Anisotropic two-mode Rabi model: third level of a sector

A doublet (σz = ±1, σ₊ = σ₋† = |↑⟩⟨↓|) couples to untruncated oscillators a and b. In units of a's quantum,
H = a†a + b†b + 0.1σz + 0.6(abσ₊ + a†b†σ₋) + 0.2(a†b†σ₊ + abσ₋).
Enclose the third-lowest eigenvalue E among the states that H connects to |0,0,↓⟩ (no quanta in a, none in b).

Bounds are rounded outwards (lower ones down, upper ones up). Gaps come from the printed numbers.

abσ₊ annihilates |0,0,↓⟩, and a†b†σ₊ and a†b†σ₋ alternately generate |0,0,↓⟩, |1,1,↑⟩, |2,2,↓⟩, |3,3,↑⟩, |4,4,↓⟩, …. In this chain d(n) = ⟨n|H|n⟩ and β(n) = ⟨n−1|H|n⟩², counting sites from 0.
|2j,2j,↓⟩: d(2j) = 2j + 2j − 0.1 = 4j − 0.1, β(2j) = 0.36(2j)².
|2j+1,2j+1,↑⟩: d(2j+1) = (2j+1) + (2j+1) + 0.1 = 4j + 2.1, β(2j+1) = 0.04(2j+1)².
Thus d = −0.1, 2.1, 3.9, 6.1, 7.9, 10.1, 11.9, 14.1, … and β = 0, 0.04, 1.44, 0.36, 5.76, 1, 12.96, 1.96, ….

For any weight q > 0, a link can lower the energy by at most qψ(n)² + (β/q)ψ(n−1)², by a completed square. So H ≥ diag R, with R(n) = d(n) − q(n) − β(n+1)/q(n+1) and q(0) = 0. For the tail, q(2j) = 0.8(2j) and q(2j+1) = 0.64(2j+1) give
R(2j) = 4j − 0.1 − 0.8(2j) − 0.0625(2j+1) = 2.275j − 0.1625,
R(2j+1) = 4j + 2.1 − 0.64(2j+1) − 0.45(2j+2) = 1.82j + 0.56.
Beyond site 7, R(n) ≥ R(9) = 7.84 ≥ x = 3.994, so there the pivots of H − x, eliminated inwards by p(n) = d(n) − x − β(n+1)/p(n+1), are at least q(n). From q(8) = 6.4, rounding down:
p(7): 10.106 − 23.04/6.4 → 6.506
p(6): 7.906 − 1.96/6.506 → 7.604
p(5): 6.106 − 12.96/7.604 → 4.401
p(4): 3.906 − 1/4.401 → 3.678
p(3): 2.106 − 5.76/3.678 → 0.539
p(2): −0.094 − 0.36/0.539 → −0.762
p(1): −1.894 + 1.44/0.762 → −0.005
p(0): −4.094 + 0.04/0.005 → 3.906
With two negative pivots, Sylvester's law of inertia allows at most two levels below x, so E ≥ 3.994.

Cutting the chain after site 7 can only raise each level (Ritz). At x = 3.996, rounding up:
p(7): 10.104 → 10.104
p(6): 7.904 − 1.96/10.104 → 7.711
p(5): 6.104 − 12.96/7.711 → 4.424
p(4): 3.904 − 1/4.424 → 3.678
p(3): 2.104 − 5.76/3.678 → 0.538
p(2): −0.096 − 0.36/0.538 → −0.765
p(1): −1.896 + 1.44/0.765 → −0.013
p(0): −4.096 + 0.04/0.013 → −1.019
Three are negative, so E < 3.996.

Likewise, with more digits and enough sites to converge, for levels 1 to 4:
level | uncoupled | lower | upper
1 | −0.1 | −0.1216 | −0.1215
2 | 2.1 | 1.4996 | 1.4997
3 | 3.9 | 3.9953 | 3.9954
4 | 6.1 | 4.8507 | 4.8508
Levels 3 and 4 stay at least 0.855 apart.

Levels 2 to 4 have the mean spacing D ≈ 1.68. Each row is a separate certificate, whose pivots keep more digits than the worked ones.
last site kept | lower (pivots) | upper (chain cut there) | gap/D | time
2 | 2.38 (tail) | 4.51 | 1.3 | 3 ms
3 | 3.87 | 4.35 | 0.29 | 3 ms
5 | 3.984 | 4.006 | 0.013 | 4 ms
6 | 3.99495 | 3.99577 | 4.9e-4 | 4 ms
8 | 3.9953331 | 3.9953386 | 3.3e-6 | 4 ms
10 | 3.995335984 | 3.995336007 | 1.4e-8 | 4 ms
(tail): set by the least R further out.

The uncertified eigenvector's largest weights are 39% on |3,3,↑⟩, 31% on |2,2,↓⟩ and 16% on |4,4,↓⟩, with ⟨a†a⟩ ≈ 2.62, ⟨b†b⟩ ≈ 2.62 and ⟨σz⟩ ≈ 0.043.